Ground-space overlaps and the gap of a 5-state chain with a matrix-product ground state

On an infinite chain with the states |0⟩, |1⟩, |2⟩, |3⟩, |4⟩, Ω has amplitudes ⋯A(s₁)A(s₂)⋯, where
A(0) = [[0,1,−1], [−1,0,0], [1,0,0]]
A(1) = [[0,0,0], [1,0,0], [1,0,0]]
A(2) = [[1,0,0], [0,−1,1], [0,−1,−1]]
A(3) = [[0,1,1], [0,0,0], [−1,0,0]]
A(4) = [[1,0,0], [0,1,1], [0,−1,−1]]
In H = Σhᵢ, each h projects 2 adjacent sites on the kernel of their density matrix in Ω. Bound the bulk gap Δ.

All bounds are rounded outwards (lower ones down, upper ones up). Percentages come from the printed bounds.

The entries of A(s₁)A(s₂) give the 2-site states that occur in Ω:
(1,1): −2|00⟩ + |03⟩ + |22⟩ + |24⟩ + 2|31⟩ − |33⟩ + |42⟩ + |44⟩
(1,2): 2|04⟩ + |20⟩ + |23⟩ − 2|32⟩ + |40⟩ + |43⟩
(1,3): 2|02⟩ + 2|04⟩ − |20⟩ + |23⟩ − |40⟩ + |43⟩
(2,1): −|02⟩ − |04⟩ + |12⟩ + |14⟩ + 2|20⟩ − |23⟩ + 2|41⟩ − |43⟩
(2,2): −|00⟩ − |03⟩ + |10⟩ + |13⟩ − 2|24⟩ − 2|42⟩
(2,3): |00⟩ − |03⟩ − |10⟩ + |13⟩ − 2|22⟩ − 2|24⟩
(3,1): |02⟩ + |04⟩ + |12⟩ + |14⟩ − 2|21⟩ + |23⟩ − |32⟩ − |34⟩ − 2|41⟩ + |43⟩
(3,2): |00⟩ + |03⟩ + |10⟩ + |13⟩ + 2|22⟩ − |30⟩ − |33⟩ + 2|42⟩
(3,3): −|00⟩ + |03⟩ − |10⟩ + |13⟩ + |30⟩ − |33⟩
They span 9 of 25 dimensions. Products of length 2 span all 3×3 matrices and 3 sites have exactly 9 zero-energy states. So on any longer stretch those differ only by their end indices, and Ω is the infinite chain's only one.

Lower bounds. Let εₘ be the least nonzero level of m consecutive terms with open ends. Terms more than 1 apart commute, so their products are ≥ 0, and ‖h‖ ≤ 1. Squaring the block and adding its translates, as Knabe did, then gives Δ ≥ (mεₘ − 1)/(m − 1), which no length below makes positive. A semidefinite program also looks for a γ for which H² − γH splits into positive m-term pieces and positive distant products, so Δ ≥ γ.
m | largest matrix | εₘ ≥ | unknowns in the program | γ | seconds
2 | 62 | 0.0977 | 59 | fails (≈ −0.44) | 0.1
3 | 312 | 0.1055 | – | not run | 0.1

The transfer map E(X) = ΣA(s)XA(s)ᵀ is [[2,2,0,0,2], [2,2,0,0,2], [0,0,0,−2,−2], [0,0,−2,0,−2], [3,2,2,2,2]] on X₁₁,X₂₂,X₂₃,X₃₂,X₃₃ and [[0,2,−1,1], [−2,−2,0,−2], [−1,1,0,2], [0,−2,−2,−2]] on X₁₂,X₁₃,X₂₁,X₃₁. From x(x − 2)(x − 6)(x² + 5x + 10)(x² + 2x + 6)(x² − x + 2) = 0 its top eigenvalue is λ = 6, with left eigenvector L = [[16,0,0], [0,14,3], [0,3,12]] and right R = [[4,0,0], [0,4,−1], [0,−1,4]]. The next in modulus is 3.16e^(±0.79πi), so the correlation length is 1.56.

Inner products of n-site ground states are entries of Eⁿ, here block by block:
E²: [[14,12,4,4,12], [14,12,4,4,12], [−6,−4,0,−4,0], [−6,−4,−4,0,0], [16,14,0,0,6]]; [[−3,−7,−2,−8], [4,4,6,6], [−2,−8,−3,−7], [6,6,4,4]]
E³: [[88,76,16,16,60], [88,76,16,16,60], [−20,−20,8,0,−12], [−20,−20,0,8,−12], [78,72,12,12,72]]; [[16,22,19,23], [−14,−6,−16,−4], [19,23,16,22], [−16,−4,−14,−6]]
They fix δ = ‖G_XY G_YZ − G_XYZ‖, where G projects on the zero-energy states of adjacent stretches X, Y, Z. Following Fannes, Nachtergaele and Werner, cover the chain by blocks XY of m terms, s = |X| = |Z| sites apart. Each is at least εₘ(1 − G), and those projectors add up to an operator with gap at least 1 − 2δ. Averaging over the s placements gives Δ ≥ (s/m)εₘ(1 − 2δ):
2+1+2 sites: δ ≤ 0.786, no bound
2+2+2 sites: δ ≤ 0.523, no bound
Longer blocks need no diagonalization, as H_XYZ ≥ (H_XY + H_YZ)/2 has at least (1 − δ)/2 times the gap of its parts. On 2+2+2 sites δ ≤ 0.523, so ε₅ ≥ 0.0251. Then 3+3+3 sites have δ ≤ 0.253, so Δ ≥ (3/5)·0.0251·0.494 ≥ 0.00743.
Nachtergaele's martingale method instead sorts an excitation by the leftmost site Z at which it leaves the ground space. If YZ has n sites and m terms, X is infinite and δ√n < 1, then Δ ≥ εₘ(1 − δ√n)²/m:
∞+2+1 sites: δ ≤ 0.474, δ√3 ≤ 0.821, Δ ≥ 0.0977·0.179²/2 ≥ 0.00156
∞+3+1 sites: δ ≤ 0.257, δ√4 ≤ 0.514, Δ ≥ 0.1055·0.486²/3 ≥ 0.00830

One site has density matrix [[120,−4,0,−18,0], [−4,64,0,−30,0], [0,0,138,0,59], [−18,−30,0,72,0], [0,0,59,0,92]]/486. A single mode Σₓe^(ikx)(Oₓ − ⟨O⟩)Ω is orthogonal to Ω, so Δ is at most its energy f/S, where f and S are the Fourier sums over all x of ⟨O₀†HOₓ⟩ and of the connected Cₓ = ⟨O₀†Oₓ⟩. Cₓ and S come from unrounded values. The 9 best distinct bounds from the |s⟩⟨t|, with k the best multiple of π/2 or π/3 for each O:
O | ⟨O⟩ | C₀, C₁, C₂ | f | k | S | Δ ≤
|0⟩⟨0| | 20/81 | 0.186, 113/6561, −67/6561 | 0.1963 + 0.01799 cos k | π/2 | 0.2087 | 0.941
|0⟩⟨2| | 0 | 23/81, −31/729, −7/8748 | 0.294 + 0.0166 cos k | 2π/3 | 0.346 | 0.826
|0⟩⟨3| | −1/27 | 107/729, −1/729, −29/4374 | 0.157 − 0.0355 cos k | π/3 | 205/1323 | 0.899
|0⟩⟨4| | 0 | 46/243, 0, 2/729 | 0.206 + 0.0273 cos k | π | 113/594 | 0.940
|1⟩⟨1| | 32/243 | 0.114, −0.0173, −0.00271 | 0.1100 − 0.01969 cos k | 2π/3 | 0.1396 | 0.859
|2⟩⟨0| | 0 | 20/81, −31/729, −7/8748 | 0.2539 − 0.002485 cos k | 2π/3 | 0.3091 | 0.826
|2⟩⟨1| | 0 | 32/243, −5/243, −2/243 | 0.1314 − 0.01285 cos k | 2π/3 | 0.1746 | 0.790
|2⟩⟨3| | 0 | 4/27, −11/486, 17/17496 | 0.1660 − 0.0001596 cos k | 2π/3 | 0.1803 | 0.922
|4⟩⟨3| | 0 | 4/27, −1/162, −8/2187 | 0.1667 + 0.008829 cos k | 2π/3 | 0.1680 | 0.966
Optimizing a plane wave of one tensor that replaces the A's on 1, 2, 3 sites (36, 180, 900 parameters, 11 s) gives Δ ≤ 0.0814, 0.0731, 0.0722 at k = 5π/6.

So 0.00830 ≤ Δ ≤ 0.0722, a width of 89% of the upper bound. Overlapping blocks reach 10% of the upper bound, and the martingale method 11%.